Barta bounds for the 1sσ level of NeLi¹²⁺ at R = 0.25

An electron in ℝ³ has H = −½Δ − 10/r_A − 3/r_B in atomic units, with A and B fixed 0.25 apart. With ξ = (r_A+r_B)/0.25 and η = (r_B−r_A)/0.25, 1sσ is f(ξ)g(η), where f has no node and g has no node. We enclose its energy E without any integral.

Bounds are rounded outwards (lower ones down, upper ones up). Gaps come from the printed bounds.

The atomic ψ = exp(−10r_A) has Hψ/ψ = −50 − 3/r_B, which has no floor. With both cusps, exp(−10r_A − 3r_B) has Hψ/ψ = −109/2 − 30cos θ, where AB subtends θ at the electron, so −169/2 ≤ E ≤ −49/2.

For E = −32p², 2r_Ar_B(H−E) acts on fg as the sum of
X = −(ξ²−1)∂² − 2ξ∂ + p²(ξ²−1) − 3.25ξ and Y = −(1−η²)∂² + 2η∂ + p²(1−η²) − 1.75η.
X's lowest eigenvalue α and Y's lowest β grow with p and cancel at 1sσ, so α + β ≥ 0 at some p proves E ≥ −32p². By Barta's inequality they lie within the ranges of Xf/f and Yg/g for positive trial functions.

From below, take p = 1.398, t = (ξ−1)/(ξ+1) in [0,1), and f = (ξ+1)^(0.163) e^(−1.398ξ)h(t). Then Xf/f has the term (2.796×1.163 − 3.25)ξ ≥ 0.001748, and the rest is −0.6187 − 0.0266t − [t(1−t)²h″ + (1 − 7.266t + 0.674t²)h′]/h. Put h = exp(∫v dt) with v = 0.004. That makes the rest
−0.6227 + 0.0025t − 0.0027t² − (2×10⁻⁵)t³,
whose turning and end values are −0.6227 at t = 0, −0.6222 at 0.46 and −0.6229 at 1. Adding the ξ term's 0.001748, α ≥ −0.622.
Put g = exp(∫v dη) with v = 0.991 + 0.312η − 0.116η². Then Yg/g = 1.9544 − 1.75η − 1.9544η² − (1−η²)(1.2941 + 0.3864η − 0.1326η² − 0.0724η³ + 0.0135η⁴) + 2η(0.991 + 0.312η − 0.116η²)
= 0.6603 − 0.1544η + 0.0962η² + 0.2268η³ − 0.1460η⁴ − 0.0724η⁵ + 0.0135η⁶,
whose turning and end values are 0.6240 at η = −1, 0.7273 at −0.54, 0.6238 at 0.44, 0.6347 at 0.83 and 0.6240 at 1. So β ≥ 0.623, α + β ≥ 0.001, and E ≥ −32(1.398)² ≥ −62.55. Here and below, coefficients are shown rounded, but each step and value uses the exact ones.

From above, take p = 1.391, and f = (ξ+1)^(0.168) e^(−1.391ξ)h(t). Then Xf/f has the term (2.782×1.168 − 3.25)ξ ≤ −0.000624, and the rest is −0.6354 − 0.0282t − [t(1−t)²h″ + (1 − 7.228t + 0.664t²)h′]/h. Put h = exp(∫v dt) with v = 0.004. That makes the rest
−0.6394 + 0.0007t − 0.0026t² − (2×10⁻⁵)t³,
whose turning and end values are −0.6394 at t = 0, −0.6393 at 0.13 and −0.6413 at 1. Adding the ξ term's −0.000624, α ≤ −0.639.
Put g = exp(∫v dη) with v = 1.032 + 0.235η − 0.078η². Then Yg/g = 1.9349 − 1.75η − 1.9349η² − (1−η²)(1.3000 + 0.3290η − 0.1058η² − 0.0367η³ + 0.0061η⁴) + 2η(1.032 + 0.235η − 0.078η²)
= 0.6349 − 0.0150η − 0.0591η² + 0.2097η³ − 0.1119η⁴ − 0.0367η⁵ + 0.0061η⁶,
whose turning and end values are 0.3120 at η = −1, 0.6356 at −0.09, 0.6295 at 0.36, 0.6361 at 0.80 and 0.6280 at 1. So β ≤ 0.637, α + β ≤ −0.002, and E ≤ −32(1.391)² ≤ −61.91.

At p = 1.398, α's floor −0.622 becomes −0.644 without the coefficient 0.004. At p = 1.398, β's floor 0.623 becomes −1.36 without the coefficient 0.991, 0.00 without the coefficient 0.312 and 0.39 without the coefficient −0.116. Without (ξ+1)^(0.163), Xf/f would fall like −0.454ξ and give no bound.

Tuning p and the polynomials in the two exponents, of the listed degrees in t and η, gives these bounds on E. It starts from a fit to the finite-difference results below. The slack is how far the floors lie under α and β at the true p.
degrees | lower | upper | gap/(−E) | slack under α, β | time
0, 0 | −184 | −33 | 243% | 0.02, 2 | 4 ms
0, 1 | −84.6 | −60.4 | 39% | 0.02, 0.6 | 30 ms
1, 2 | −64.3 | −61.5 | 4.5% | 0.0003, 0.09 | 0.1 s
1, 3 | −62.47 | −62.00 | 0.76% | 0.0003, 0.01 | 0.1 s
2, 4 | −62.177 | −62.141 | 0.058% | 6×10⁻⁶, 0.0008 | 80 ms
3, 6 | −62.1636 | −62.1579 | 0.0092% | <10⁻⁶, 0.0001 | 0.1 s
4, 8 | −62.160914 | −62.160838 | 0.00012% | <10⁻⁶, 2×10⁻⁶ | 0.1 s

Finite differences, uncertified, give E ≈ −62.1609 and α = −β ≈ −0.6323. At degree 3, the best Yg/g touches its floor at −1.00 (weight 0.05), 0.44 (weight 0.62) and 1.00 (weight 0.33), the weights being the Lagrange multipliers of the search for the highest floor. As a distribution these have ⟨η⟩ = 0.55 and ⟨η²⟩ = 0.50, against the true 0.56 and 0.49.